Barta's bound for the XY model on a 9-site fragment of the square lattice

For 9 spins 1/2, H = Σ (SᵢˣSⱼˣ + SᵢʸSⱼʸ) over 11 bonds: 1–3, 2–3, 2–4, 3–5, 4–5, 4–6, 5–7, 6–7, 6–8, 7–9, 8–9. Bound the lowest energy E with total Sᶻ = 1/2, and the step from E to the lowest energy with Sᶻ = 3/2.

Bounds are rounded outwards (lower ones down, upper ones up) unless marked “about”, and the stars' minima are rounded down. Errors and the step's range come from the printed bounds.

Rotating the sublattice {3,4,7,8} by π about z (Marshall) makes every exchange element −1/2, so E ≥ min Hψ/ψ for any ψ > 0 on the 126 configurations with 4 spins down. If a counts antiparallel bonds, ψ = 1 has Hψ/ψ = −0.5a. As a is at most 11 and averages 11×2×4×5/(9×8) = 55/9, −5.5 ≤ E ≤ −3.055.

Take ψ = tᵃ with t = 1.16. Exchanging an antiparallel bond's spins adds −½t^(the change in a) to the diagonal energy. The worst configuration at each a:
a | configurations | down spins of the worst | Hψ/ψ
11 | 1 | {3,4,7,8} | −½(2t⁻² + 4t⁻³ + 5t⁻⁴) ≥ −3.406
10 | 1 | {2,5,6,9} | −½(t⁻¹ + 2t⁻² + 3t⁻³ + 4t⁻⁴) ≥ −3.240
9 | 6 | {3,4,6,9} | −½(2 + 3t⁻¹ + 3t⁻² + t⁻³) ≥ −3.729
8 | 12 | {2,3,7,8} | −½(t³ + 2 + t⁻¹ + 3t⁻² + t⁻³) ≥ −3.647
7 | 27 | {3,5,6,8} | −½(t² + t + 5) ≥ −3.753
6 | 35 | {2,3,7,9} | −½(t³ + 2t² + 3) ≥ −3.627
5 | 29 | {3,5,7,9} | −½(2t⁴ + t² + t + 1) ≥ −3.564
4 | 11 | {2,4,6,8} | −½(2t⁴ + t³ + t²) ≥ −3.264
3 | 3 | {2,3,4,5} | −½(2t⁴ + t²) ≥ −2.484
2 | 1 | {6,7,8,9} | −½(2t⁴) ≥ −1.811
So E ≥ −3.753. Raising t worsens the row a = 7, and lowering it a = 9. Numerically, those values of a hold 27% and 13% of the true state's weight.

For comparison, a star of d bonds with Sᶻ = m has its lowest level at −Δ/4 − ½√((d+1)²/4 + (Δ² − 1)m²) if |m| ≤ (d − 1)/2, where Δ = 0 is the zz coupling. Its polarized states, at Δd/4, lie higher. H is the sum of the stars of 2 and 3 bonds around {3,4,7,8}, with the minima −½√(1.5² − 1×0.5²) and −4/4, so E ≥ −0.708 − 3×1 = −3.708.

The eigenvector certifies −3.35385 ≤ E ≤ −3.35384. Barta's and Rayleigh's bounds, each optimized, with parameters counted after symmetry and errors relative to that upper end:
  tᵃ (1 parameter): −3.746 (12%) and −3.277 (2.3%)
  a factor per bond and site (19 parameters): −3.593 (7.1%) and −3.308 (1.4%)
  + pairs at distance 2 (31 parameters): −3.419 (1.9%) and −3.3513 (0.076%)
  + all pairs (35 parameters): −3.411 (1.7%) and −3.3515 (0.070%)
Rayleigh's best t is about 1.199, and at its unrounded value Barta's bound is about −3.9.

With 3 spins down, such functions give [−3.04, −3.00502]. So by them alone the step lies between −3.04 + 3.3515 = 0.3115 and −3.00502 + 3.411 = 0.40598. That sector's eigenvector certifies [−3.00565, −3.00564], and the two eigenvectors narrow the difference to [0.34819, 0.34821].